Anisotropic two-mode Rabi model with a Stark term and a Kerr term: lowest level of a sector

A doublet (σz = ±1, σ₊ = σ₋† = |↑⟩⟨↓|) couples to untruncated oscillators a and b. In units of a's quantum,
H = a†a + b†b + 2.5σz − 0.25σz a†a + 0.25a†²a² + 0.3(abσ₊ + a†b†σ₋) + 0.4(a†b†σ₊ + abσ₋).
Enclose the lowest energy E among the states that H connects to |0,0,↓⟩ (no quanta in a, none in b).

Bounds are rounded outwards (lower ones down, upper ones up). Gaps, misses and percentage errors come from the printed numbers.

abσ₊ annihilates |0,0,↓⟩, and a†b†σ₊ and a†b†σ₋ alternately generate |0,0,↓⟩, |1,1,↑⟩, |2,2,↓⟩, |3,3,↑⟩, |4,4,↓⟩, …. In this chain d(n) = ⟨n|H|n⟩ and β(n) = ⟨n−1|H|n⟩², counting sites from 0.
|2j,2j,↓⟩: d(2j) = 2j + 2j − 2.5 + 0.25(2j) + 0.25(2j)(2j−1) = j² + 4j − 2.5, β(2j) = 0.09(2j)².
|2j+1,2j+1,↑⟩: d(2j+1) = (2j+1) + (2j+1) + 2.5 − 0.25(2j+1) + 0.25(2j+1)(2j) = j² + 4j + 4.25, β(2j+1) = 0.16(2j+1)².
Thus d = −2.5, 4.25, 2.5, 9.25, 9.5, 16.25, 18.5, 25.25, … and β = 0, 0.16, 0.36, 1.44, 1.44, 4, 3.24, 7.84, ….

For any weight q > 0, a link can lower the energy by at most qψ(n)² + (β/q)ψ(n−1)², by a completed square. So H ≥ diag R, with R(n) = d(n) − q(n) − β(n+1)/q(n+1) and q(0) = 0. The weights q(2j) = 2j and q(2j+1) = 3.2(2j+1) give
R(2j) = j² + 4j − 2.5 − 2j − 0.05(2j+1) = j² + 1.9j − 2.55,
R(2j+1) = j² + 4j + 4.25 − 3.2(2j+1) − 0.09(2j+2) = j² − 2.58j + 0.87.
So R = −2.55, 0.87, 0.35, −0.71, 5.25, … and E ≥ R(0) = −2.55.

Now keep sites 0 to 3 exact. For the tail, q(2j) = 2(2j) and q(2j+1) = 3.2(2j+1) give
R(2j) = j² + 4j − 2.5 − 2(2j) − 0.05(2j+1) = j² − 0.1j − 2.55,
R(2j+1) = j² + 4j + 4.25 − 3.2(2j+1) − 0.045(2j+2) = j² − 2.49j + 0.96.
Beyond site 3, R(n) ≥ R(5) = −0.02 ≥ x = −2.524, so there the pivots of H − x, eliminated inwards by p(n) = d(n) − x − β(n+1)/p(n+1), are at least q(n). From q(4) = 8, rounding down:
p(3): 11.774 − 1.44/8 → 11.594
p(2): 5.024 − 1.44/11.594 → 4.8997
p(1): 6.774 − 0.36/4.8997 → 6.7005
p(0): 0.024 − 0.16/6.7005 → 0.0001
All are positive, so E ≥ −2.524. The state ψ = (100, −6, 1) has Σψ² = 10037 and Σdψ² = −25000 + 153 + 2.5 = −24844.5, and the links subtract 2(600√0.16 + 6√0.36) ≥ 487.2, so ⟨H⟩ ≤ (−24844.5 − 487.2)/10037 ≤ −2.5238.

The coupling lowers the level by S = d(0) − E ≈ 0.0239. Each row is a separate certificate, whose pivots keep more digits than the worked ones.
last site kept | lower (pivots) | upper (chain cut there) | gap/S | time
1 | −2.52394 | −2.52362 | 0.013 | 4 ms
2 | −2.5238806 | −2.5238727 | 3.3e-4 | 3 ms
3 | −2.52387916 | −2.52387905 | 4.6e-6 | 3 ms
4 | −2.5238791212 | −2.5238791197 | 6.3e-8 | 3 ms

The bound −2.55 misses by 109% of S, of which 47% is ⟨R⟩ − R(0) and 53% the dropped squares. Uncertified, ⟨a†a⟩ ≈ 0.00366, ⟨b†b⟩ ≈ 0.00366 and ⟨σz⟩ ≈ −0.993.

Second-order perturbation theory about site 0 gives −2.5 − 0.16/6.75 ≈ −2.5237037, which is too high by 0.73% of S. Fourth order adds (0.16/6.75²)(0.16/6.75 − 0.36/5) ≈ −0.0001696, and the sum, −2.5238733, is too high by 0.024% of S. Without the odd links (rotating-wave approximation) the lowest level is the unpaired |0,0,↓⟩, at −2.5, which is too high by 100% of S.

With the couplings scaled by λ, new round weights, and the miss and S taken from each row's upper bound:
λ | bound from the least R | E | its miss/S
0.25 | −2.50313 | [−2.50149, −2.50148] | 111%
0.5 | −2.51250 | [−2.50594, −2.50593] | 111%
1.5 | −2.6125 | [−2.5543, −2.5542] | 108%
2 | −2.7000 | [−2.5980, −2.5979] | 104%
3 | −2.950 | [−2.734, −2.733] | 93%